Ground state of 8 particles with the Riesz repulsion 1/r² on an oblate spheroid

8 identical classical particles lie on the spheroid ρ² + (z/0.5)² = 1 (ρ is the distance from the z axis). Each of the 28 pairs adds v = 1/r², with r the straight-line distance. Enclose the lowest energy E₀ over all configurations.

Bounds, including the cost of any other n, are rounded outwards (lower ones down, upper ones up) after allowing for numerical error, which can move even a round value. Gaps come from the printed bounds.

The tangent in r² at r = 1.51 gives v ≥ 0.87715 − 0.19236r² (rounded outwards). All points lie in a ball of squared radius 1, so Σ_pairs r² ≤ 64, and E₀ ≥ 12.24. A regular 8-gon at ρ = 1 has the distances 0.765, 1.414, 1.848, 2. Unrounded, they give v = 1.70711, 0.500000, 0.292893, 0.250000, so E₀ ≤ 21.01.

The best of 600 numerical descents (point group D6h), with its particles grouped by place on the meridian, and with distances and energies from the unrounded positions:
particles | ρ | z | azimuths φ (°) | nearest r | Σv within
1 | 0 | 0.5 | – | 1 | 0
6 | 1 | 0 | 0 60 120 180 240 300 | 1 | 8.7500
1 | 0 | −0.5 | – | 1 | 0
Pairs between rows add 4.8000 (1 with 2), 1.0000 (1 with 3), 4.8000 (2 with 3). The total, verified and rounded up, gives E₀ ≤ 19.3501.

Let K(x, x′) = Σ_m K_m(s, s′) cos m(φ − φ′), s being the place on the meridian. If each K_m is a positive semidefinite form in a few functions of s, then Σ_ij K, with i = j included, is a sum of squares. Subtracting it and sharing the one-body terms among the pairs gives E₀ ≥ 28 min [v − 2K(x, x′) + W(x) + W(x′)] with W = −K(x, x)/7. With functions adapted to the trial configuration above, a semidefinite program picks K at sampled positions, and the minimum is then bounded rigorously on small cells that cover all positions. Its dual, the relaxed optimum, is a pair distribution that no configuration need have. The table gives its (uncertified) particle count and mean z in zones cut midway between the rows above, omitting zones with under 0.01 and merging neighbours whose means nearly coincide. Gaps are relative to 8a|v′(a)| = 16.0, with a = 1.00 the median nearest distance.
functions for m = 0, 1, … | relaxed optimum | lower bound | gap | seconds
3 1 1 | 8 at ≈0 | 15.98 | 21% | 6.8
4 2 1 1 | 0.42 at 0.5, 7.18 at ≈0, 0.4 at −0.5 | 18.418 | 5.8% | 6.4
6 3 2 2 1 1 | 0.84 at 0.49, 6.32 at ≈0, 0.84 at −0.49 | 19.2831 | 0.42% | 7.4
7 5 4 3 3 2 1 1 | 0.84 at 0.5, 6.32 at ≈0, 0.84 at −0.5 | 19.2962 | 0.34% | 8.3
10 8 7 6 5 4 3 2 2 1 1 | 0.85 at 0.5, 6.3 at ≈0, 0.85 at −0.5 | 19.3106 | 0.25% | 10

A harmonic costs nothing on a thin ring where its own sum vanishes. On the trial's largest row, the unrounded angles give Σ_ij cos m(φ − φ′) = 0, 0, 0, 0, 0, 36, 0, 0, 0, 0 for m = 1 to 10. Of the best kernel's gap of 0.0395 (with shares from unrounded values), 63% is the trial's Σ_ij K, led by m = 0 (63%). Passing from sampled positions to whole cells loses 4%, and the rest is pairs above the minimum.

The number n of particles with |z| < 0.5 cos(3π/16) ≈ 0.416 is 6 in the trial and 6.3 in the best kernel's relaxed optimum. Once n is fixed, pairs with two, one or no particles there can have separate minima. For n = 6 a new kernel gives 15 × 0.6465771 + 12 × 0.733698 + 1 × 0.8452706 ≥ 19.3483. One more kernel is made for n = 0 to 5 together and one for n = 7 to 8 together (31 s in all), and each n takes the best bound from any kernel, the earlier ones included:
n | E, at least
0 to 3 | 21.8965
4 | 21.2469
5 | 20.3866
6 | 19.3483
7 | 19.4837
8 | 19.8415
Every ground state thus has n = 6, and any other n costs at least 0.13 more. In all, 19.3483 ≤ E₀ ≤ 19.3501, a gap of 0.011% against the tangent's 44%.